Replacing the long-range repulsion in a C₁₁H₇ radical with two squares and one hexagon by a short-range lower bound

The molecule is C₁₁H₇, with the SMILES [CH2]C1=C2C=CC3=CC=C3C2=C1. Its 11 carbons, numbered in that order, have one π orbital each, and the 13 bonds are 1–2–…–11, 2–11, 3–10 and 6–9. The Hamiltonian is H = −t Σ hᵢⱼ + U Σ nᵢ↑nᵢ↓ + Σ Vᵢⱼ(nᵢ − 1)(nⱼ − 1), where hᵢⱼ = Σσ (c†ᵢσ cⱼσ + h.c.) hops along a bond. Here t = 2.4 eV and U = 11.26 eV. The geometry is idealized as flat, with bonds of 1.4 Å, regular rings and radial bonds from the rings. The last sum has each pair of atoms once. At r Å apart, Vᵢⱼ is Ohno's form U/√(1 + (Ur/14.4)²) rounded to 0.01 eV, which at the shortest distances gives 7.59 eV at 1.40 Å, 6.11 eV at 1.98 Å and 5.25 eV at 2.425 Å.

E₀ is the lowest energy of this finite Pariser–Parr–Pople model with 11 π electrons. How much of the repulsion can a short-range model keep, while staying below it as an operator?

Bounds are rounded outwards (lower ones down, upper ones up), and the uniform repulsion W is rounded down. Errors come from the printed numbers.

Up to one-body terms the repulsion is ½Σᵢⱼ Vᵢⱼnᵢnⱼ, with Vᵢᵢ = U. Some of its rows are:
atom 1: 11.26, 7.59, 4.99, 3.76, 2.84, 2.61, 2.15, 2.32, 2.93, 3.98, 4.99
atom 2: 7.59, 11.26, 7.59, 4.81, 3.57, 3.37, 2.68, 2.97, 4.01, 6.11, 7.59
atom 3: 4.99, 7.59, 11.26, 7.59, 5.25, 4.68, 3.37, 3.57, 5.25, 7.59, 6.11
atom 4: 3.76, 4.81, 7.59, 11.26, 7.59, 5.25, 3.57, 3.37, 4.68, 5.25, 4.01
atom 5: 2.84, 3.57, 5.25, 7.59, 11.26, 7.59, 4.81, 4.01, 5.25, 4.68, 3.37
atom 6: 2.61, 3.37, 4.68, 5.25, 7.59, 11.26, 7.59, 6.11, 7.59, 5.25, 3.57

Put xᵢ = nᵢ − 1, so that Σxᵢ = 0; all eigenvalues below are on such neutral vectors. If V − W is positive semidefinite on them, dropping ½x·(V − W)x can only lower the energy. This is Onsager's argument, and it leaves the repulsion W and a one-body potential. The simpler model's ground state, tried in the full H, also gives an upper bound. A uniform on-site W can be as large as V's least eigenvalue, 1.544 eV, whose charge pattern is (0.08, −0.29, 0.41, −0.27, 0.24, −0.35, 0.17, −0.20, 0.42, −0.44, 0.23). With W = 1.54 eV, the dropped term's mean in H's numerical ground state is spread over V's eigenvectors as follows.

eigenvalue v | ⟨x²⟩ along it | ½(v − 1.54)⟨x²⟩
1.544 | 0.7529 | 0.002
1.993 | 0.5609 | 0.127
2.483 | 0.5708 | 0.269
3.039 | 0.5173 | 0.388
4.018 | 0.4593 | 0.569
4.864 | 0.3251 | 0.540
5.383 | 0.2671 | 0.513
8.810 | 0.1951 | 0.709
11.531 | 0.1456 | 0.727
19.034 | 0.0841 | 0.736

A small semidefinite program then chooses, for each of three ranges, a W that is positive semidefinite on neutral vectors and makes that mean nearly least, and V − W ⪰ 0 is checked exactly after rounding. The longest-ranged W is not shown. The table has each entry where some W isn't 0.

atom or pair | V | W on-site | W up to one bond
1 | 11.26 | 6.22 | 5.77
2 | 11.26 | 0.18 | 2.88
3 | 11.26 | 1.96 | 4.01
4 | 11.26 | 1.18 | 5.16
5 | 11.26 | 3.25 | 4.99
6 | 11.26 | 0.11 | 3.79
7 | 11.26 | 3.41 | 4.94
8 | 11.26 | 1.62 | 4.90
9 | 11.26 | 1.73 | 3.81
10 | 11.26 | 0.34 | 3.65
11 | 11.26 | 3.92 | 4.81
1–2 | 7.59 | 0 | 1.16
2–3 | 7.59 | 0 | 0.93
2–11 | 7.59 | 0 | 0.74
3–4 | 7.59 | 0 | 1.64
3–10 | 7.59 | 0 | 0.83
4–5 | 7.59 | 0 | 1.97
5–6 | 7.59 | 0 | 1.44
6–7 | 7.59 | 0 | 1.08
6–9 | 7.59 | 0 | 0.83
7–8 | 7.59 | 0 | 1.75
8–9 | 7.59 | 0 | 1.01
9–10 | 7.59 | 0 | 1.20
10–11 | 7.59 | 0 | 1.34

Each interacting model's energy is certified by Barta's inequality in Lieb's cone of spin-reflection-positive states, in about 3.8 s. The best determinant found gives −22.920 eV, which is 1.413 eV above the last row's upper bound. Errors are measured from that bound, as shares of this correlation energy.

W | largest eigenvalue of V − W | dropped term's mean in H's state | Σ⟨nᵢ↑nᵢ↓⟩ in the simpler model | E₀ ≥ | E₀ ≤ | lower bound's error
none (Hartree) | 19.03 | 7.566 | 2.69 | −33.834 | −21.777 | 672%
uniform on-site | 17.49 | 4.580 | 2.41 | −29.907 | −22.878 | 394%
on-site | 16.87 | 3.704 | 2.27 | −28.803 | −23.183 | 316%
up to one bond | 12.55 | 1.536 | 2.10 | −26.051 | −24.097 | 122%
up to two bonds | 4.72 | 0.565 | 1.98 | −24.930 | −24.298 | 42%
all of V | 0.00 | 0.000 | 1.94 | −24.334 | −24.333 | –

Cutting V off in the fluctuations x, while keeping the one-body potential, isn't safe. Taking U alone or U and the bonds' Vᵢⱼ as W leaves least eigenvalues of −9.72 and −10.81 eV in V − W, and gives energies of about −14.471 and −42.727 eV, the first of which is above E₀.